Ising network of five spins with a uniform cavity mode

With Pauli matrices X, Y, Z, and no cut-off on the quanta, whose energy is the unit,
H = h + a†a + gV(a + a†), g = 0.3,
h = X₁ + X₂ + X₃ + X₄ + X₅ + 0.25(Z₁Z₂ + Z₁Z₄ + Z₂Z₃ + Z₂Z₅ + Z₃Z₄ + Z₃Z₅),
V = Z₁ + Z₂ + Z₃ + Z₄ + Z₅.
Enclose the lowest energy E.

Bounds are rounded outwards (lower ones down, upper ones up). Gaps come from the printed numbers.

h has the lowest level −5.090. With |A|² = A†A, dropping |a + gV|² leaves h − 0.09V² ≥ −5.490, where
V² = 5 + 2(Z₁Z₂ + Z₁Z₃ + Z₁Z₄ + Z₁Z₅ + Z₂Z₃ + Z₂Z₄ + Z₂Z₅ + Z₃Z₄ + Z₃Z₅ + Z₄Z₅).
The bound ignores the commutators
C = [h, V] = −2i(Y₁ + Y₂ + Y₃ + Y₄ + Y₅),
D = [V, C] = −4(X₁ + X₂ + X₃ + X₄ + X₅),
C†C = 20 + 8(Y₁Y₂ + Y₁Y₃ + Y₁Y₄ + Y₁Y₅ + Y₂Y₃ + Y₂Y₄ + Y₂Y₅ + Y₃Y₄ + Y₃Y₅ + Y₄Y₅).

Eigenstates have ⟨[H, Va]⟩ = ⟨(C − V)a − gV²⟩ = 0. Adding cg times this and its adjoint turns the square into |a + g(1 − c)V − gcC|², and leaves h − g²[(1 + c²)V² − c(1 − c)D + c²C†C]. Its lowest level, a lower bound on E for any c, is at least −5.351 at c = 0.1, −5.311 at 0.15, −5.292 at 0.2, −5.293 at 0.25 and −5.316 at 0.3 (near the best of eleven values tried, 9 ms in all). For c = 0.2 the operator is
h − 0.0936V² + 0.0144D − 0.0036C†C = −0.54 + 0.9424(X₁ + X₂ + X₃ + X₄ + X₅) − 0.0288(Y₁Y₂ + Y₁Y₃ + Y₁Y₄ + Y₁Y₅ + Y₂Y₃ + Y₂Y₄ + Y₂Y₅ + Y₃Y₄ + Y₃Y₅ + Y₄Y₅) + 0.0628(Z₁Z₂ + Z₁Z₄ + Z₂Z₃ + Z₂Z₅ + Z₃Z₄ + Z₃Z₅) − 0.1872(Z₁Z₃ + Z₁Z₅ + Z₂Z₄ + Z₄Z₅).

The adiabatic bound works with the coordinate q = (a + a†)/2 instead. The zero-point energy of an oscillator of frequency κ gives a†a ≥ (1 − κ²)q² − (1 − κ)/2, and what is left can be minimized at each q. The lowest level of h + 0.6qV is concave in q, so it lies above its chords, and its slope is at most 3 in size. At q = 0, ±0.25, …, ±1.75 it is at least −5.09, −5.124, −5.224, −5.39, −5.619, −5.909, −6.256, −6.655. With κ = 0.6 the worst piece is −5.09 − 0.136q + 0.64q² − 0.2, at q ≈ 0.106, so E ≥ −5.298. A finer and wider grid gives −5.262 at κ = 0.7, and a coherent state at q = 0 gives E ≤ −5.089.

Ritz gives −5.186 with 1 quantum, −5.2027 with 2 and −5.20652 with 4. From below, E ≥ x if every 32×32 pivot Fₙ = h + n − x − (n + 1)g²VFₙ₊₁⁻¹V is positive, where a completed square shows Fₙ ≥ n/2 for large n. With that and Ritz at 20 quanta, E is in [−5.2066415, −5.2066414] (40 ms). Relative to the shift from h's level (≈ 0.117) the gaps are 242% (square), 73% (commutator) and 47% (adiabatic).

uncertified means | h | V² | D | C†C
lowest level at c = 0 | −5.02 | 5.23 | 19.85 | 18.90
at c = 0.2 | −5.04 | 5.00 | 19.84 | 19.76
Ritz state, with ⟨a†a⟩ ≈ 0.061 | −4.98 | 4.51 | 19.43 | 24.66

As g varies, with the lower bounds on the left:
g | square | commutator (c) | adiabatic (κ) | E | coherent state
0.075 | −5.112 | −5.101 (0.2) | −5.100 (0.98) | [−5.096, −5.095] | −5.089
0.15 | −5.179 | −5.133 (0.2) | −5.125 (0.93) | [−5.115, −5.114] | −5.089
0.225 | −5.299 | −5.193 (0.2) | −5.180 (0.82) | [−5.150, −5.149] | −5.089
0.3 | −5.490 | −5.292 (0.2) | −5.262 (0.7) | [−5.207, −5.206] | −5.089
0.45 | −6.290 | −5.847 (0.25) | −5.817 (0.1) | [−5.573, −5.572] | −5.339
0.6 | −8.704 | −8.518 (0.1) | −8.831 (0.05) | [−8.368, −8.367] | −8.332